Bounds on ground-state correlations in the Hubbard model on a chain with four-rings and four sites per cell at n = 1

Spin-½ electrons move on an infinite one-dimensional lattice with sites A, B, C and D in each cell. Each cell's bonds, with the far end's cell offset in brackets, are of three types:
  α: A–B, A–C
  β: B–D, C–D
  γ: C–D(1), D–B(1)
Coordination numbers are 2 for A, 3 for B and C, and 4 for D.

  H = −Σ_bonds t T_ij + Σ_sites (U/2) q_i²,

with T_ij = Σ_σ (c†_iσ c_jσ + h.c.) and q_i = n_i − 1. Here t = 1 and U = 8. There is n = 1 electron per site, and e is the ground-state energy per site. What can be proved about ⟨q(B0)²⟩ and ⟨T(A0,B0)⟩ and about other local means, in any ground state averaged over the translations and point symmetries of H? Sites are named by position, so B1 is site B of cell 1.

Bounds and proved ranges are rounded outwards (lower ends down, upper ends up), and a tiny safety margin can shift even round values. Percentages and ratios come from the printed numbers.

Averaging also over spin rotations and the particle–hole symmetry changes none of the means bounded here. The state's expectation values (moments) have the given density, and obey four more kinds of constraint. Minimizing and maximizing a mean over all symmetric moments that do so is a semidefinite program, whose dual certifies the range.

Positivity: ⟨O†O⟩ ≥ 0 for every O on one bond, and for all linear combinations of the following. Operators are taken from windows: those of radius 0 to 5, counted in bonds, around the site B0 hold 1, 4, 9, 14, 18 and 22 sites. The largest supplies c_i; b_i. That of radius 1 supplies S_i; {n_i, n_i²}; c_i c_i; c†_i c_j; c_i c_j; q_i c_j; S_i c_j; c†_i c_j c_j; S_i S_j; c†_i c_j c_k. Here a pair i, j is a bond; a triple i, j, k is any three connected sites; b_iσ = (2n_i,−σ − 1)c_iσ; S is the spin. Adjoints and all spin components are included. These involve 838 moments and give e ≥ −0.5040.

Energy: a ground state lies below every trial state. Uncorrelated sites, filled at random so as to minimize just the on-site terms, have energy 0. A Hartree–Fock state (local spins up to 0.47, hardly any net spin) gives e ≤ −0.3561. Matrix-product states of bond dimension 16, 40 and 100 give e ≤ −0.4080, −0.4220 and −0.4239. So the moments' energy is held below −0.4239.

Stationarity: ⟨[H, O]⟩ = 0 for every number-conserving O. A search among O of low degree gave 52 independent equations with no new moments, raising the bound to −0.4969. Of six simple examples, the three most violated without stationarity follow. We write P_ij = c†_i↑ c†_i↓ c_j↓ c_j↑ + h.c., X_ij = Σ_σ (c†_iσ c_jσ + h.c.)(n_i,−σ − ½), Y_ij = Σ_σ (c†_iσ c_jσ + h.c.)(n_i,−σ − n_j,−σ)², S_ij = ½ c†_i σ c_j + h.c. (σ being the Pauli matrices) and R_kij = c†_k↑ c†_k↓ (c_i↓ c_j↑ + c_j↓ c_i↑) + h.c.
O = Σ_σ (n_i,−σ − ½) c†_iσ c_jσ − h.c., with i = B1, j = A1, gives after merging equivalent terms
  −1 + 2⟨q(B1)²⟩ − ⟨q(A1) q(B1)⟩ + 4⟨S(A1)·S(B1)⟩ + 2⟨P(A1,B1)⟩ + 4⟨Y(A1,B1)⟩ + ⟨X(B1,C1)⟩ − 0.5⟨q(B1) T(A1,D1)⟩ + 2⟨S(B1)·S(A1,D1)⟩ + ⟨R(B1,A1,D1)⟩ − 0.5⟨q(B1) T(D0,A1)⟩ + 2⟨S(B1)·S(D0,A1)⟩ + ⟨R(B1,D0,A1)⟩ = 0.
From the best trial state's unrounded means these terms are about −1.000, 0.176, 0.032, −1.617, 0.064, 2.258, 0.049, 0.027, −0.004, 0.055, 0.028, −0.125 and 0.056, with sum −0.001. Without stationarity, the moments found at the lowest and highest ⟨q(B0)²⟩ make it −1.28 and 1.36.
O = Σ_σ (n_i,−σ − ½) c†_iσ c_jσ − h.c., with i = C0, j = D1, gives after merging equivalent terms
  −1 + 2⟨q(C0)²⟩ + ⟨X(C0,B1)⟩ + ⟨X(C0,C1)⟩ − ⟨q(C0) q(D1)⟩ + 4⟨S(C0)·S(D1)⟩ + 2⟨P(C0,D1)⟩ + 4⟨Y(C0,D1)⟩ + ⟨X(C0,B2)⟩ − 0.5⟨q(C0) T(A0,D1)⟩ + 2⟨S(C0)·S(A0,D1)⟩ + ⟨R(C0,A0,D1)⟩ − 0.5⟨q(C0) T(D0,D1)⟩ + 2⟨S(C0)·S(D0,D1)⟩ + ⟨R(C0,D0,D1)⟩ = 0.
Without stationarity, the moments found at the lowest and highest ⟨q(B0)²⟩ make it −1.18 and 1.35.
O = Σ_σ (n_i,−σ − ½) c†_iσ c_jσ − h.c., with i = A1, j = B1, gives after merging equivalent terms
  −1 + 2⟨q(A1)²⟩ − ⟨q(A1) q(B1)⟩ + 4⟨S(A1)·S(B1)⟩ + 2⟨P(A1,B1)⟩ + 4⟨Y(A1,B1)⟩ + ⟨X(A1,D1)⟩ + ⟨X(A1,D0)⟩ − 0.5⟨q(A1) T(B1,C1)⟩ + 2⟨S(A1)·S(B1,C1)⟩ + ⟨R(A1,B1,C1)⟩ = 0.
From the best trial state's unrounded means these terms are about −1.0000, 0.1394, 0.0319, −1.6173, 0.0638, 2.2576, 0.0424, 0.0161, 0.0323, −0.0324 and 0.0647, with sum −0.0015. Without stationarity, the moments found at the lowest and highest ⟨q(B0)²⟩ make it −1.26 and 0.92.

Stability: the state is a ground state of H − μN for some chemical potential μ, so ⟨O†[H − μN, O]⟩ ≥ 0. This is imposed for linear combinations of one-site operators from the window of radius 1. Particle–hole symmetry allows μ = 0, so they may add or remove particles. For Hermitian O it is the sum rule ⟨[O, [H, O]]⟩ ≥ 0:
  O = q(B1) gives ⟨T(A1,B1)⟩ + ⟨T(B1,D1)⟩ + ⟨T(D0,B1)⟩ ≥ 0.

The table has the proved ranges as constraints are added, and then as some are weakened again.
constraints | ⟨q(B0)²⟩ | ⟨T(A0,B0)⟩ | seconds
single bonds and energy | 0.005 to 0.636 | −1.002 to 2.000 | <0.1
positivity and energy | 0.040 to 0.199 | 0.205 to 1.019 | 2
+ stationarity | 0.068 to 0.157 | 0.272 to 0.840 | 2
+ stability | 0.068 to 0.157 | 0.272 to 0.840 | 2
all four, with the mean-field ceiling −0.3561 | 0.054 to 0.194 | 0.056 to 0.897 | 2
no energy ceiling | 0.000 to 0.239 | −0.001 to 0.967 | 2
no energy ceiling and no stability | 0.000 to 1.000 | −1.124 to 1.124 | 2
For ⟨q(B0)²⟩, stationarity narrows the range by 44%. With no ceiling it is 2.7 times as wide, and there stability cuts 76% of the range. For ⟨T(A0,B0)⟩, stationarity narrows the range by 30%. With no ceiling it is 1.7 times as wide, and there stability cuts 57% of the range.

With all constraints, the proved ranges are these, beside uncertified values.
mean | bonds apart | proved range | best trial state | mean field
⟨q(B0)²⟩ | 0 | 0.068 to 0.157 | 0.088 | 0.080
⟨q(A0)²⟩ | 0 | 0.019 to 0.151 | 0.070 | 0.057
⟨q(D0)²⟩ | 0 | 0.041 to 0.228 | 0.105 | 0.104
⟨T(A0,B0)⟩ | 1 | 0.272 to 0.840 | 0.593 | 0.465
⟨T(B0,D0)⟩ | 1 | 0.135 to 0.778 | 0.467 | 0.437
⟨T(D0,B1)⟩ | 1 | 0.212 to 0.845 | 0.491 | 0.452
⟨S(D0)·S(B1)⟩ | 1 | −0.586 to 0.088 | −0.274 | −0.223
⟨S(B0)·S(D0)⟩ | 1 | −0.570 to 0.153 | −0.296 | −0.222
⟨S(A0)·S(B0)⟩ | 1 | −0.602 to −0.006 | −0.404 | −0.236
⟨S(D0)·S(A1)⟩ | 2 | −0.494 to 0.241 | 0.143 | 0.210
⟨S(D0)·S(D1)⟩ | 2 | −0.557 to 0.243 | 0.149 | 0.198
⟨q(B0) q(D0)⟩ | 1 | −0.073 to 0.017 | −0.023 | −0.024
⟨q(D0) q(B1)⟩ | 1 | −0.079 to 0.010 | −0.025 | −0.026
⟨q(A0) q(B0)⟩ | 1 | −0.071 to −0.002 | −0.032 | −0.027
⟨q(D0) q(A1)⟩ | 2 | −0.095 to 0.091 | −0.001 | −0.0003
⟨P(A0,B0)⟩ | 1 | 0.002 to 0.068 | 0.032 | 0.027

The sign of the spin correlation is antiferromagnetic for ⟨S(A0)·S(B0)⟩, and left open for ⟨S(D0)·S(B1)⟩, ⟨S(B0)·S(D0)⟩, ⟨S(D0)·S(A1)⟩ and ⟨S(D0)·S(D1)⟩. The ranges exclude none of the mean-field values. The energy itself is known to 17% of the 0.4239 gained over the uncorrelated sites: −0.4969 ≤ e ≤ −0.4239.